Random springs in a harmonic fcc lattice: the zero-point energy

Atoms of mass 1 (A) and 2 (B) on an infinite fcc lattice with A atoms at the corners of cubes and B atoms on their faces move in three dimensions. A spring along the unit vector d costs ½K(d·(x_i − x_j))², with K = 1 to first neighbours (6 springs per atom). Independently, with probability 1/5, each spring has its stiffness multiplied by 9.
Bound the quantum ground-state energy per atom, e, with ħ = 1.

Bounds and ranges, including those in percent, are rounded outwards (lower ends down, upper ends up). Gaps and other percentages come from the printed bounds.

Let ξ = 1 or 9 be the factor on a spring's stiffness, so that ξ_k = ⟨ξᵏ⟩ = 2.6, 17, 146.6, 1313. With D the force-constant matrix in mass-weighted coordinates, e = ½ tr √D per atom. This is 2.2580 to 2.2587 if every ξ = 1, and 6.7741 to 6.7760 if every ξ = 9. It is jointly concave in the ξ's and, as a trace norm, jointly convex in their square roots. By Jensen's inequality, the uniform crystal with ξ = 2.6 gives e ≤ 3.642, and that with ξ = 1.96 = ⟨√ξ⟩² gives e ≥ 3.161. The latter is also the energy of two pure domains, up to rounding.

At most μ₀ = 3 modes per atom can have ω > 0. The moments μ_k = tr Dᵏ per atom are sums over closed walks on the springs. Staying on one has the weight K(1/m_i + 1/m_j), and stepping to another at the same atom ±K/m times the cosine of their angle. Using one spring j times brings a factor ξ_j:
μ₁ = (15/2)ξ₁ = 39/2
μ₂ = (39/4)ξ₂ + (63/4)ξ₁² = 272.22
μ₃ = (105/8)ξ₃ + (513/8)ξ₁ξ₂ + (417/16)ξ₁³ = 5216.5245
μ₄ = (291/16)ξ₄ + (477/4)ξ₁ξ₃ + (2055/32)ξ₂² + (3735/16)ξ₁²ξ₂ + (765/32)ξ₁⁴ = 115811.832

Now 2e sums ω over the modes, and μ_k sums ω²ᵏ. By Hölder's inequality, e ≤ ½√(μ₀μ₁) ≤ 3.825 and e ≥ ½√(μ₁³/μ₂) ≥ 2.609. Polynomials that are nonnegative for ω ≥ 0 and have no odd power beyond ω, summed over the modes, do better:
(ω − 2)²(ω − 4.5)²(ω² + 13ω + 51.25) = ω⁶ − 57.5ω⁴ + 1647.8125ω² − 4943.25ω + 4151.25 ≥ 0, so 9886.5e ≤ 4151.25μ₀ + 1647.8125μ₁ − 57.5μ₂ + μ₃, or e ≤ 3.455.
ω(ω − 3)²(ω − 5)²(79ω³ + 1264ω² + 7201ω + 15360) = 79ω⁸ − 5597ω⁶ + 145549ω⁴ − 2066175ω² + 3456000ω ≥ 0, so 6912000e ≥ 2066175μ₁ − 145549μ₂ + 5597μ₃ − 79μ₄, or e ≥ 2.997.

Such polynomials with n double roots need the moments up to μ_2n, and the best roots are Gauss nodes. The moments are exact, from an expansion in the fluctuations of ξ with the listed number of terms.
n | μ_2n/μ_(2n−1) | terms | e ≥ | e ≤ | gap/upper bound | seconds from n − 1 to n
2 | 22.2 | 14268 | 3.029 | 3.446 | 12% | 0.04
3 | 26.0 | 309348 | 3.204 | 3.385 | 5.3% | 1
In all, 3.204 ≤ e ≤ 3.385.

The random mixture lies 1.3% to 7.1% above two pure domains. At other probabilities, with n = 3 or the domains for the lower bound:
probability | μ₁ | μ₂ | e ≥ | e ≤ | excess over domains
0.1 | 13.5 | 138.78 | 2.709 (domains) | 2.845 | at most 5.0%
0.25 | 22.5 | 346.5 | 3.459 | 3.646 | 2.0% to 7.7%
0.5 | 37.5 | 793.5 | 4.697 | 4.846 | 3.9% to 7.4%
0.75 | 52.5 | 1366.5 | 5.792 | 5.881 | 2.5% to 4.2%
0.9 | 61.5 | 1770.78 | 6.376 | 6.437 | 0.8% to 1.9%